Weighted Anderson clusters for the spin-(1, 2) Heisenberg bond-alternating chain with biquadratic exchange

Each cell n ∈ ℤ has spins aₙ and bₙ of lengths 1 and 2 (ħ = 1), and

H = Σₙ [−aₙ·bₙ + 0.5 [bₙ·aₙ₊₁ + (aₙ·bₙ)²] − 0.25 (bₙ·aₙ₊₁)²].

Bound the ground-state energy per cell, e, by sharing each coupling among its copies in a finite cluster, equally and then optimally.

Gaps come from the printed, rounded bounds.

If the translates of K add up to H, then e is at least K's lowest level. All bounds are verified and rounded outwards. On the consecutive sites a₁, b₁, a₂, equal shares give

K = −a₁·b₁ + (1/2) [b₁·a₂ + (a₁·b₁)²] − (1/4) (b₁·a₂)².

For total spin 2, with a₁ + b₁ of length 1, 2 or 3, the matrix is [[147/20, √15/10, −√21/20], [√15/10, 5/12, 11√35/60], [−√21/20, 11√35/60, −49/15]]. The sectors of K begin at 3.75 for total spin 0 (1 multiplet), (9 − 6√7)/4 ≈ −1.719 for 1 (2), −3.572 for 2 (3), (3 − √73)/8 ≈ −0.693 for 3 (2) and 0 for 4 (1). The lowest is a root of 16λ³ − 72λ² − 379λ + 294. So e ≥ −3.572.

On the consecutive sites b₁, a₂, b₂, a₃, b₃ (written b₁…b₃), equal shares give

K = −(1/2) (a₂·b₂ + a₃·b₃) + (1/4) [b₁·a₂ + b₂·a₃ + (a₂·b₂)² + (a₃·b₃)²] − (1/8) [(b₁·a₂)² + (b₂·a₃)²].

The lowest sectors of K begin at −2.878 for total spin 0 (9 multiplets), −3.219 for 1 (24), −3.42904 for 2 (33) and −3.066 for 3 (33). So e ≥ −3.430.

The lowest multiplet has ⟨a₂·b₂⟩ = 1.61 and ⟨a₃·b₃⟩ = 1.72; ⟨b₁·a₂⟩ = −2.94 and ⟨b₂·a₃⟩ = −2.88; ⟨(a₂·b₂)²⟩ = 3.66 and ⟨(a₃·b₃)²⟩ = 3.75; ⟨(b₁·a₂)²⟩ = 8.76 and ⟨(b₂·a₃)²⟩ = 8.53. To first order, moving part of a positive coupling to a copy with a higher mean, or of a negative coupling to a copy with a lower mean, raises the level, though the joint optimum need not follow this for every copy. Optimizing and rounding gives

K = −0.55 a₂·b₂ − 0.45 a₃·b₃ − 0.15 b₁·a₂ + 0.65 b₂·a₃ + 0.25 (a₂·b₂)² + 0.25 (a₃·b₃)² − 0.2 (b₁·a₂)² − 0.05 (b₂·a₃)².

The lowest sectors of K begin at −3.216 for total spin 1, −3.422 for 2, −3.240 for 3 and −3.123 for 4. So e ≥ −3.422.

Matrix-product states of bond dimension χ give e ≤ −3.109 (χ = 2), −3.316 (χ = 4), −3.338 (χ = 8), −3.347 (χ = 16), −3.349 (χ = 32) and −3.350 (χ = 48). For 6 of the 10 clusters tried, picked by their results, the table has the lower bound with equal shares, that level's total spin, and the bound with optimized shares. A gap is the distance to −3.350 as a fraction of that bound's depth below the infinite-temperature energy of 1.

cluster | spins | states | equal shares | total spin | gap | optimized | gap | time
a₁b₁a₂ | 3 | 45 | −3.572 | 2 | 5.1% | −3.572 | 5.1% | 0.01 s
a₁…b₂ | 4 | 225 | −3.572 | 0 | 5.1% | −3.572 | 5.1% | 0.01 s
b₁…b₃ | 5 | 1125 | −3.430 | 2 | 1.8% | −3.422 | 1.7% | 0.09 s
b₁…a₄ | 6 | 3375 | −3.437 | 1 | 2.0% | −3.413 | 1.4% | 0.3 s
a₁…a₄ | 7 | 10125 | −3.443 | 2 | 2.1% | −3.400 | 1.1% | 1 s
b₁…b₄ | 7 | 16875 | −3.419 | 1 | 1.6% | −3.400 | 1.1% | 1 s

So −3.400 ≤ e ≤ −3.350. The lower bound comes from the row b₁…b₄, whose shares are listed below. On b₁…a₄ optimizing gains 0.024. With the rest kept equal, reweighting aₙ·bₙ alone recovers 0.2% of the unrounded gain; bₙ·aₙ₊₁ alone, 86%; (aₙ·bₙ)² alone, 0.2%; (bₙ·aₙ₊₁)² alone, 98% (separate gains need not add up).

On b₁…b₄, the rounded shares below, listed from left to right, prove e ≥ −3.400. At the optimum, some state of the lowest level gives all copies of a term one mean. The means are uncertified.

term | copies' means at equal shares | new shares | common mean at the optimum | trial state
aₙ·bₙ | 1.64, 1.58, 1.76 | −0.275, −0.494, −0.231 | 1.636 | 1.589
bₙ·aₙ₊₁ | −2.95, −2.87, −2.89 | −0.067, 0.229, 0.338 | −2.902 | −2.889
(aₙ·bₙ)² | 3.68, 3.64, 3.78 | 0.131, 0.241, 0.128 | 3.683 | 3.650
(bₙ·aₙ₊₁)² | 8.81, 8.51, 8.57 | −0.075, −0.127, −0.048 | 8.616 | 8.567

Periodic rings have the uncertified energies per cell −3.5719 for 2 cells (below [−3.400, −3.350]), −3.0936 for 3 (above) and −3.3970 for 4 (inside).

With coupling J on (bₙ·aₙ₊₁)², the cluster b₁…b₃ has these rounded best shares. The upper bounds use χ ≤ 16.

J | equal-share bound | shares of aₙ·bₙ | bₙ·aₙ₊₁ | (aₙ·bₙ)² | (bₙ·aₙ₊₁)² | e ≥ | e ≤
−0.125 | −2.359 | −0.6, −0.4 | 0, 0.5 | 0.3, 0.2 | −0.1, −0.025 | −2.353 | −2.289
−0.375 | −4.517 | −0.55, −0.45 | −0.2, 0.7 | 0.25, 0.25 | −0.25, −0.125 | −4.509 | −4.427
−0.5 | −5.613 | −0.55, −0.45 | −0.25, 0.75 | 0.25, 0.25 | −0.3, −0.2 | −5.605 | −5.519
−0.75 | −7.824 | −0.55, −0.45 | −0.4, 0.9 | 0.25, 0.25 | −0.45, −0.3 | −7.816 | −7.723